H₂⁺ at a bond length of 4 in a spheroidal cavity: a lower bound from the local energy, built term by term

An electron moves around two fixed nuclei on the z axis: A, of charge 1, at z = −2, and B, of charge 1, at z = 2. Its distances are a from A and b from B. A hard wall confines it to a + b ≤ 8. E is the ground-state energy. In atomic units, without the constant Coulomb energy between A and B,
  H = −∇²/2 + V, with V = −1/a − 1/b.
A large variational calculation gives E ≈ −0.725036 (computed). The task is to prove a lower bound without a basis set.

The configurations are |a − b| ≤ 4 ≤ a + b ≤ 8. Let c = (a² + b² − 16)/(2ab), the cosine of the angle between the directions to A and B. The lowest state is unique and has no nodes, so it is a function of a and b that is symmetric in a and b. With Δ = ∇²,
  |∇a|² = 1, |∇b|² = 1, ∇a·∇b = c, Δa = 2/a, Δb = 2/b.

The local energy of φ = exp(−S) is
  W = Hφ/φ = V + ΔS/2 − |∇S|²/2.
For any state ψ of this form, integration by parts gives ⟨ψ|H − W|ψ⟩ = ∫|∇ψ − ψ∇φ/φ|²/2 ≥ 0, so E ≥ inf W (Barta's inequality). Here S must be finite inside the region. It may have cusps, but no kink across a surface, which would add a delta function to W. W is concave in the coefficients of S, so optimizing them is a convex problem with one constraint for each configuration, and only a few constraints are active. Adding a multiple of f to S changes W at the rate Δf/2 − ∇S·∇f. It can raise the best bound by at most its coefficient times the sum of these rates, weighted by the active constraints' Lagrange multipliers. Limits are for ε → 0⁺. Where W diverges, the constraint is that its leading coefficient is not negative, and the rates are those of that coefficient. The rates use the printed coefficients. Multipliers and optimized values are only computed. The multipliers add up to 1, apart from those where W diverges, and negligible ones are left out. “Proved” means that W ≥ the bound, with its denominators cleared, was verified rigorously for all configurations by Bernstein subdivision. Proved bounds are rounded down, and the gaps and their percentages come from the bounds and E as printed.

Start with S = α(a + b) + β ln(8 − a − b), for which
  W = (α − 1)/a + (α − 1)/b − β/(a(8 − a − b)) − β/(b(8 − a − b)) − β/(8 − a − b)² − βc/(8 − a − b)² − (α − β/(8 − a − b))² − c(α − β/(8 − a − b))².
With β = 0 and α = 1, E ≥ −2 is proved, which leaves a gap of 1.3 to the computed E.
At the optimum, the active constraints are:
  (1) a = 5.5, b = 1.5 (on the axis, on the side of B): W = −2α² + 4αβ − 2β² + 28α/33 − 94β/33 − 28/33, multiplier 0.84
  (2) a = 5.74, b = 1.74 (on the axis, on the side of B): multiplier 0.16
  (3) a = 4 + ε, b = ε (at B): εW → α − β/4 − 1, multiplier 3.2
Constraint (1) lies on a = 4 + b, where
  W = (α − 1)/b − β/(2b(2 − b)) − β/(2(2 − b)(4 + b)) − β/(2(2 − b)²) + (α − 1)/(4 + b) − (2α − β/(2 − b))²/2.

Each new term comes from a scan of simple ones, with constants sized from the variational wave function. Every candidate in turn is added, with all the coefficients roughly optimized, and one is picked by how much of the gap it closes, with a penalty for a long Δf. The other candidates shown are sampled afterwards, favouring those that gain, but leaving out any that beat it or nearly tie. Pairs of the candidates shown are tried too, though some may be skipped. A pair is kept only if it looks clearly better than those tried that include the term picked and have no tiny coefficient. The search also tries dropping a term that it added earlier, or changing any constant in it. These tries are reported only when they are adopted.

Round 1. About 35 candidates are tried for a term γf, including these:
  f = a²/(20 + a²) + b²/(20 + b²), Δf = 6/(20 + a²) − 14a²/(20 + a²)² + 8a⁴/(20 + a²)³ + 6/(20 + b²) − 14b²/(20 + b²)² + 8b⁴/(20 + b²)³.
  f = ln(5 + a + b), Δf = 2/(a(5 + a + b)) + 2/(b(5 + a + b)) − 2(1 + c)/(5 + a + b)².
  f = (a − b)², Δf = 12 − 4a/b − 4b/a − 4c.
  f = ln(10 + a) + ln(10 + b), Δf = 2/(a(10 + a)) − 1/(10 + a)² + 2/(b(10 + b)) − 1/(10 + b)².
  f = ab/(a + b), Δf = −2(16ab − a⁴ − a³b − ab³ − b⁴)/(ab(a + b)³).
With all the coefficients optimized again:
  f | rates at (1), (2), (3) | weighted sum | best γ | bound
  a²/(20 + a²) + b²/(20 + b²) | −0.31, −0.33, 0 | −0.31 | −8.4 | −1.22
  ln(5 + a + b) | −0.28, −0.27, 0.11 | 0.074 | no gain (meaning under about 1% of what is left to gain)
  (a − b)² | −3.9, −3.2, −8 | −29 | −0.058 | −0.80
  ln(10 + a) + ln(10 + b) | −0.24, −0.24, 0.1 | 0.08 | 35 | −0.88
  ab/(a + b) | −0.95, −0.98, 1 | 2.2 | 1.0 | −0.87
Keep (a − b)², so that S = α(a + b) + β ln(8 − a − b) + γ(a − b)².
With γ = −0.06, β = −0.5 and α = 0.472, E ≥ −0.805 is proved, which leaves a gap of 0.080.
At the optimum, the active constraints are:
  (1) a = 4.72, b = 1.57 (on the side of B): multiplier 0.62
  (2) a = 3.58, b = 0.42 (between A and B, on the side of B): multiplier 0.38
Constraint (2) lies on a = 2 + 0.5ℓ, b = 2 − 0.5ℓ for some ℓ, where
  W = 4γ − 8γ²ℓ² + (4α − β − 4)/(2(4 + ℓ)) + 4γℓ/(4 + ℓ) + (4α − β − 4)/(2(4 − ℓ)) − 4γℓ/(4 − ℓ).

Round 2. About 35 candidates are tried for a term δf, including these:
  f = a²/(10 + a) + b²/(10 + b), Δf = 6/(10 + a) − 6a/(10 + a)² + 2a²/(10 + a)³ + 6/(10 + b) − 6b/(10 + b)² + 2b²/(10 + b)³.
  f = (a + b)³, Δf = 6a²/b + 30a + 6b²/a + 30b + 12ac + 12bc.
  f = ln(a² + b²), Δf = 4(16 + a² + b²)/(a² + b²)².
  f = ln(20 + (a − b)²), Δf = 4(a − b)/(a(20 + (a − b)²)) − 4(a − b)/(b(20 + (a − b)²)) + 4(1 − c)/(20 + (a − b)²) + 8(a − b)²(c − 1)/(20 + (a − b)²)².
  f = (a + b)², Δf = 12 + 4a/b + 4b/a + 4c.
  f = b/(3 + a) + a/(3 + b), Δf = 2/(b(3 + a)) − 2b/(a(3 + a)²) − 2c/(3 + a)² + 2b/(3 + a)³ + 2/(a(3 + b)) − 2a/(b(3 + b)²) − 2c/(3 + b)² + 2a/(3 + b)³.
  f = ln(3 + a) + ln(3 + b), Δf = 2/(a(3 + a)) − 1/(3 + a)² + 2/(b(3 + b)) − 1/(3 + b)².
The rates are left out, because not all their weighted sums are reliable.
With all the coefficients optimized again:
  f | best δ | bound
  a²/(10 + a) + b²/(10 + b) | −0.37 | −0.787
  (a + b)³ | −0.0010 | −0.779
  ln(a² + b²) | −0.10 | −0.802
  ln(20 + (a − b)²) | −1.2 | −0.748
  (a + b)² | −0.013 | −0.783
  b/(3 + a) + a/(3 + b) | 0.47 | −0.795
  ln(3 + a) + ln(3 + b) | 0.81 | −0.791
Keep ln(20 + (a − b)²), so that S = α(a + b) + β ln(8 − a − b) + γ(a − b)² + δ ln(20 + (a − b)²).
With δ = −1.25, γ = −0.0183, β = −0.6 and α = 0.426, E ≥ −0.749 is proved, which leaves a gap of 0.024.
At the optimum, the active constraints are:
  (1) a = 4.15, b = 2.16 (on the side of B): multiplier 0.67
  (2) a = 3, b = 1 (between A and B, on the side of B): W = −32γ² − 8γδ/3 − δ²/18 + 4α/3 − β/3 + 4γ/3 − 4/3, multiplier 0.25
  (3) a = 3.86, b = 0.14 (between A and B, on the side of B): multiplier 0.08

Round 3. About 30 candidates are tried for a term ηf, including these:
  f = 1/(a² + b²), Δf = −4(32 − a² − b²)/(a² + b²)³.
  f = ln(50 + a² + b²), Δf = 4(166 + a² + b²)/(50 + a² + b²)².
  f = (a + b)³.
  f = ln(a + b), Δf = 2/(a(a + b)) + 2/(b(a + b)) − 2(1 + c)/(a + b)².
With all the coefficients optimized again:
  f | rates at (1), (2), (3) | weighted sum | best η | bound
  1/(a² + b²) | 0.024, −0.067, −0.038 | −0.0037 | no gain
  ln(50 + a² + b²) | −0.099, 0.14, 0.18 | −0.017 | −1.6 | −0.7423
  (a + b)³ | −110, 64, 360 | −29 | −0.00094 | −0.7281
  ln(a + b) | −0.25, 0.33, 1.9 | 0.067 | 0.42 | −0.7352
Keep (a + b)³, so that S = α(a + b) + β ln(8 − a − b) + γ(a − b)² + δ ln(20 + (a − b)²) + η(a + b)³.
With η = −0.00094, δ = −1.19, γ = −0.01884, β = −0.96 and α = 0.3932, E ≥ −0.7282 is proved, which leaves a gap of 0.0032.
At the optimum, the active constraints are:
  (1) a = 4.04, b = 0.6 (on the side of B): multiplier 0.46
  (2) a = 2.84, b = 1.78 (on the side of B): multiplier 0.42
  (3) a = 4, b = 3 (on the side of B): multiplier 0.1
  (4) a = 5.2, b = 1.8 (on the side of B): multiplier 0.02

Round 4. About 25 candidates are tried for a term ζf, including these:
  f = ln(50 + a² + b²).
  f = 1/(a + b), Δf = −32/(ab(a + b)³).
  f = ln(5 + (a − b)²), Δf = 4(a − b)/(a(5 + (a − b)²)) − 4(a − b)/(b(5 + (a − b)²)) + 4(1 − c)/(5 + (a − b)²) + 8(a − b)²(c − 1)/(5 + (a − b)²)².
  f = ab/(2 + ab), Δf = −2(32 − 6a² − 16ab − 6b² + a³b + ab³)/(ab(2 + ab)³).
  f = ln(a² + b²).
  f = a²/(1 + a) + b²/(1 + b), Δf = 6/(1 + a) − 6a/(1 + a)² + 2a²/(1 + a)³ + 6/(1 + b) − 6b/(1 + b)² + 2b²/(1 + b)³.
With all the coefficients optimized again:
  f | rates at (1), (2), (3), (4) | weighted sum | best ζ | bound
  ln(50 + a² + b²) | 0.0183, 0.0534, −0.241, −0.305 | 0.00065 | no gain
  1/(a + b) | −0.00057, −0.0015, 0.064, 0.082 | 0.0071 | 0.35 | −0.7260
  ln(5 + (a − b)²) | −0.350, 0.394, 0.174, −0.0856 | 0.020 | no gain
  ab/(2 + ab) | −0.13, −0.037, −0.12, −0.24 | −0.092 | −0.0023 | −0.7279
  ln(a² + b²) | −0.020, 0.21, −0.80, −0.87 | −0.018 | no gain
  a²/(1 + a) + b²/(1 + b) | 0.52, 0.31, −2.6, −3.2 | 0.045 | 0.0060 | −0.7279
Keep 1/(a + b), so that S = α(a + b) + β ln(8 − a − b) + γ(a − b)² + δ ln(20 + (a − b)²) + η(a + b)³ + ζ/(a + b).
With ζ = 0.35, η = −0.00119, δ = −1.183, γ = −0.01892, β = −0.987 and α = 0.41853, E ≥ −0.72606 is proved, which leaves a gap of 0.0010.

In all, S = 0.41853(a + b) − 0.987 ln(8 − a − b) − 0.01892(a − b)² − 1.183 ln(20 + (a − b)²) − 0.00119(a + b)³ + 0.35/(a + b)
gives E ≥ −0.72606. The gap is 0.080% of the first one. Optimized, all the terms give −0.72603, and leaving out one that was added earlier would give:
  without (a − b)²: −0.760
  without ln(20 + (a − b)²): −0.777
  without (a + b)³: −0.7367